Laser alignment of FBaCl at 10 GW/cm²

Treat FBaCl as a rigid rotor with polarizabilities 9.99, 6.74 and 5.95 Å³ along its principal axes of inertia a, b and c (B3LYP/def2-TZVPPD), in a linearly polarized, nonresonant laser. With no angular momentum about the polarization, a state is a function of the polarization's direction n = (x, y, z) in that frame. In GHz, with L = −i n×∇ on the unit sphere, rounded rotational constants, a coupling of 0.3163 per Å³·GW/cm² and an isotropic shift dropped,

H = 11.5 L_x² + 1.79 L_y² + 1.55 L_z² − 12.8x² − 2.5y².

Ignoring nuclear spin, bound the ground level E, the distance δ to the lowest level that is odd under n → −n, and the alignment ⟨x²⟩. All claims are about this model, not about experiment.

Bounds, including derived ones, are rounded outwards (lower ones down, upper ones up). Percentages come from the printed numbers.

Write X = x², Y = y² and Z = z², so that X + Y + Z = 1. Since ‖(iL_x − w·yz)ψ‖² ≥ 0, L_x² ≥ w(Z − Y) − w²YZ for any real w, and cyclically for the other axes. The choices w = (−0.059, 1.965, −1.95) give

11.5 L_x² ≥ −0.6785(Z − Y) − 0.0400315YZ,
1.79 L_y² ≥ 3.51735(X − Z) − 6.91159275ZX,
1.55 L_z² ≥ −3.0225(Y − X) − 5.893875XY,

so H ≥ U ≈ −6.2602X − 4.844Y − 4.1959Z − 0.04YZ − 6.9116ZX − 5.8939XY. A quadratic on a triangle is lowest at a corner, or at a stationary point of an edge or of the inside. The corners give −6.2602, −4.8440 and −4.1959, and the stationary points −7.1100 at (0.649, 0, 0.351) and −7.1106 at (0.62, 0.38, 0). Hence E ≥ −7.111, where the potential alone gives −12.8.

The table shows what each square is worth, with the other w's optimized again. If the w's add to zero, U is the local energy of the exponential of a quadratic form, as in Barta's method. Slack is the distance to the best upper bound below, −6.43612922, relative to the zero-point energy 6.36.

choice | bound | slack
all three free | −7.111 | 11%
sum zero: (−0.05, 2, −1.95) | −7.113 | 11%
without 11.5 L_x² | −7.126 | 11%
without 1.79 L_y² | −8.51 | 33%
without 1.55 L_z² | −8.30 | 29%

Here the third free parameter gains almost nothing over Barta's form.

From above, a constant has energy −15.3/3, so E ≤ −5.100, too high by 21% of the zero-point energy. To converge, keep the spherical harmonics of one parity up to degree J (Ritz's upper bound), and among the rest replace the potential by −12.8. That lowers H and leaves only degree J + 2 coupled, while higher degrees lie above 1.55(J + 4)(J + 5) − 12.8.

J (even, odd) | E | odd level | δ | time
0, 1 | [−7.6, −5.1] | [−5.56, −4.83] | [−0.5, 2.8] | 8 ms
2, 3 | [−6.444, −6.402] | [−5.3480, −5.3424] | [1.054, 1.102] | 10 ms
4, 5 | [−6.43615, −6.43599] | [−5.3472621, −5.3472522] | [1.08872, 1.08890] | 10 ms
6, 7 | [−6.43612937, −6.43612922] | [−5.3472614724, −5.3472614657] | [1.08886, 1.08887] | 20 ms

This passes the three squares at J = 2. Without the laser δ would be 3.34, so it is now 0.33 of that. E is concave in the coefficient 12.8 of −x², with slope −⟨x²⟩. It is at least −6.37975 at 12.7 and −6.4927 at 12.9, and at most −6.43612 midway. So (−6.37975 + 6.43612)/0.1 ≤ ⟨x²⟩ ≤ (−6.43612 + 6.4927)/0.1, and the a axis of FBaCl has 0.5637 ≤ ⟨x²⟩ ≤ 0.5658. The last Ritz state has means (0.565, 0.22, 0.215) for (X, Y, Z), uncertified.

Gaps and ratios use the printed bounds unless stated. Intermediate decimals and uncertified values are each rounded from full precision.